Weighted clusters for the spin-1 bilinear-biquadratic model on the pendant-spin NbO net, J = (−1, −1), b = 2

Spins 1 sit on the infinite NbO net with one extra site hanging from every site. Its 3D cell has six sites (A1 to A3, B1 to B3), and A2(−1,−1,0) is A2 shifted by (−1,−1,0) cells. Each cell's nine bonds form two symmetry classes:
class 1, J₁ = −1: A1–A2, A1–A2(−1,−1,0), A1–A3(−1,0,0), A1–A3(0,0,1), A2–A3, A2–A3(0,1,1) (making a connected net)
class 2, J₂ = −1: A1–B1, A2–B2, A3–B3 (to the pendant sites, making dimers)
H = Σ J [Sᵢ·Sⱼ + b (Sᵢ·Sⱼ)²] counts each bond once, with b = 2 and ħ = 1. Bound the ground-state energy per site, e.

Bounds are rounded outwards (lower ones down, upper ones up), and a tiny safety margin can shift even round values. Unless stated otherwise, gaps and percentages come from the printed numbers.

Let c₁, c₂ be the means of ⟨S·S⟩ over each class and q₁, q₂ those of ⟨(S·S)²⟩ over each class. Then e = −c₁ − 0.5 c₂ − 2q₁ − q₂. One bond has S·S = −2, −1, 1 at total spin 0, 1, 2, with levels −6, −1, −3. Term by term, e ≥ −(3/2) × 6 = −9.0000.

Any state bounds e from above. These repeat a unit along the given cell vectors, perhaps with commuting or disjoint gates on top, so that interval arithmetic can evaluate them on the infinite lattice.
optimized unit | repeated by | e ≤
six unentangled spins | (1,0,0) (0,1,0) (0,0,1) | −6 + 10⁻⁶
one 10-site and one 8-site cluster | (1,1,−1) (1,0,1) (0,1,1) | −6.1968
one 10-site and one 8-site cluster joined by three 3-site gates | (1,1,−1) (1,0,1) (0,1,1) | −6.2359

For Anderson's cluster bound, spread one cell's total couplings, −6 for c₁, −3 for c₂, −12 for q₁ and −6 for q₂, over the matching terms in a cluster, to make an operator W. Averaged over its symmetry copies, ⟨W⟩ = 6e in the ground state, so e ≥ λ/6 for its lowest eigenvalue λ. The weights can be tuned, and other terms added with weights that cancel over equivalent places, since neither changes that average. These are six of 26 clusters tried with tuned weights, each the best trade-off of bound and simplicity in its size range, except V, picked as a weaker contrast:
I, a class-2 bond with two of its four neighbours: A1, B1, A3(−1,0,0), A3(0,0,1)
II, A1 with four of its five neighbours: A1, A2(−1,−1,0), A3(−1,0,0), A3(0,0,1), B1
III, A1 with its five neighbours and one further site: A1, A2(−1,−1,0), A2, A3(−1,0,0), A3(0,0,1), B1, B2(−1,−1,0)
IV, a class-2 bond with its four neighbours and two further sites: A1, B1, A2(−1,−1,0), A2, A3(−1,0,0), A3(0,0,1), B3(−1,0,0), B3(0,0,1)
V, a class-1 bond with two of its eight neighbours and four further sites: A1, A2, A1(1,1,0), A2(−1,−1,0), A1(−1,−1,0), A2(1,1,0), B1(−1,−1,0), B2(1,1,0)
VI, a class-1 bond with its eight neighbours: A1, A2, B1, B2, A1(1,1,0), A2(−1,−1,0), A3, A3(−1,0,0), A3(0,0,1), A3(0,1,1)

The table has certified lower bounds on e, with the number of free weights in brackets. The gap is from a row's best bound to the best trial state's energy, relative to 2.2359, that state's depth below the infinite-temperature energy −4.
cluster | sites | bonds by class | equal weights | tuned weights | added pair terms | added four-site terms | gap | seconds
I | 4 | 2+1 | −7.0001 | none free | none free | none free | 34% | <0.1
II | 5 | 3+1 | −6.7090 | −6.7090 (2) | −6.7090 (4) | −6.7090 (5) | 21% | 0.1
III | 7 | 4+2 | −6.7227 | −6.5631 (6) | −6.5112 (16) | −6.5104 (33) | 12% | 0.9
IV | 8 | 4+3 | −6.7320 | −6.5516 (4) | −6.5031 (10) | −6.5030 (17) | 12% | 1
V | 8 | 5+2 | −7.2615 | −7.1163 (4) | −7.0886 (8) | −7.0869 (14) | 38% | 0.6
VI | 10 | 7+2 | −6.5764 | −6.4824 (4) | −6.4541 (12) | not run | 9.8% | 10
On VI, tuned weights close 28% of the gap from −6.5764 and added pair terms 8.3%. The 7 sites of III beat the 8 of V by 0.5765.

Number the sites of VI from 1 to 10. Each row's terms share its weight evenly.
for | terms | equal weight | mean in a ground state of that W | tuned weight
c₁ | 1–2 | −6/7 | −0.102 | −6.4
c₁ | 1–6, 2–5 | −12/7 | −0.341 | 0.1
c₁ | 1–8, 1–9, 2–7, 2–10 | −24/7 | −0.341 | 0.3
c₂ | 1–3, 2–4 | −3 | −0.831 | −3
q₁ | 1–2 | −12/7 | 1.844 | −7.5
q₁ | 1–6, 2–5 | −24/7 | 2.302 | −1.5
q₁ | 1–8, 1–9, 2–7, 2–10 | −48/7 | 2.302 | −3
q₂ | 1–3, 2–4 | −6 | 2.826 | −6
Equal weights let q₁ be 1.844 on 1–2 but 2.302 on the equivalent 1–8. Tuning gives these two terms the weights −7.5 and −0.75, and both means become 2.160 in a mixture of the tuned W's lowest states. For total Sᶻ = 0, 1, 2, 3, 4, W's lowest levels are −38.8957, −38.8154, −38.8154, −38.6049, −38.6049, and no other sector goes below the least of them. With these rounded weights, interval Cholesky factorization proves W ≥ −38.8958, so e ≥ −6.4827. The table's −6.4824 comes from a separate certificate, with the weights tuned to seven decimals.

That optimum still tells apart operators that the lattice makes equivalent. Added terms equalize the sets (a), (b) and (c) in turn, each the best of up to four tried, using four of the eight further free weights.
set | added terms | mean just before its turn | weight
(a) | (S·S)² on 1–7, 1–10, 2–8, 2–9 | 1.957 | −2
(a) | (S·S)² on 5–7, 5–10, 6–8, 6–9 | 2.243 | 2
(b) | (S·S)² on 1–4, 2–3 | 2.081 | −0.6
(b) | (S·S)² on 3–6, 4–5 | 2.154 | 0.7
(b) | (S·S)² on 3–8, 3–9, 4–7, 4–10 | 2.078 | −0.1
(c) | S·S on 1–7, 1–10, 2–8, 2–9 | −0.041 | −1.3
(c) | S·S on 5–7, 5–10, 6–8, 6–9 | −0.003 | 1.3
The eight earlier weights are now −2, −5, 1, −3, −3.6, −6.2, −2.2, −6. With this rounding, W ≥ −38.7770, so e ≥ −6.4629, a gain of 0.0198. With unrounded weights, the three steps bring 45.2%, 20.5% and 34.3% of the gain. The table's −6.4541 comes from a separate certificate, with all twelve free weights tuned to seven decimals.

The best lower bound is the table's entry for VI with added pair terms, whose certificate isn't printed. So −6.4541 ≤ e ≤ −6.2359, which is 0.2359 to 0.4541 below the unentangled state's −6.
uncertified mean | optimum of cluster VI | best trial state | difference × coefficient in e
c₁ | −0.2703 | −0.1697 | −0.1006
c₂ | −0.6868 | −0.5906 | −0.0481
q₁ | 2.1978 | 2.0638 | 0.2680
q₂ | 2.6722 | 2.5732 | 0.0990
The last column adds up to 0.2183, which differs from cluster VI's gap of 0.2182 owing to rounding.

Retuning cluster IV, without added terms, at other values of b gives these bounds, beside its uncertified means:
b | e ≥ | c₁ | c₂ | q₁ | q₂
0.5 | −2.2501 | 1.00 | 1.00 | 1.00 | 1.00
1 | −3.0001 | 0.21 | 0.21 | 1.79 | 1.79
1.5 | −4.7555 | −0.33 | −0.52 | 2.31 | 2.51
2.5 | −8.3634 | −0.36 | −0.72 | 2.29 | 2.69
3 | −10.1828 | −0.37 | −0.77 | 2.28 | 2.74
4 | −13.8329 | −0.37 | −0.83 | 2.26 | 2.80
Used as a trial state at another b, the original ground state has energy e + (−q₁ − 0.5 q₂)(b − 2), which can't be below that row's bound. Since e ≤ −6.2359, b = 4 gives q₁ + 0.5 q₂ ≤ (−13.8329 + 6.2359)/(−2) ≤ 3.799 and b = 1 gives q₁ + 0.5 q₂ ≥ (−3.0001 + 6.2359)/1 ≥ 3.235.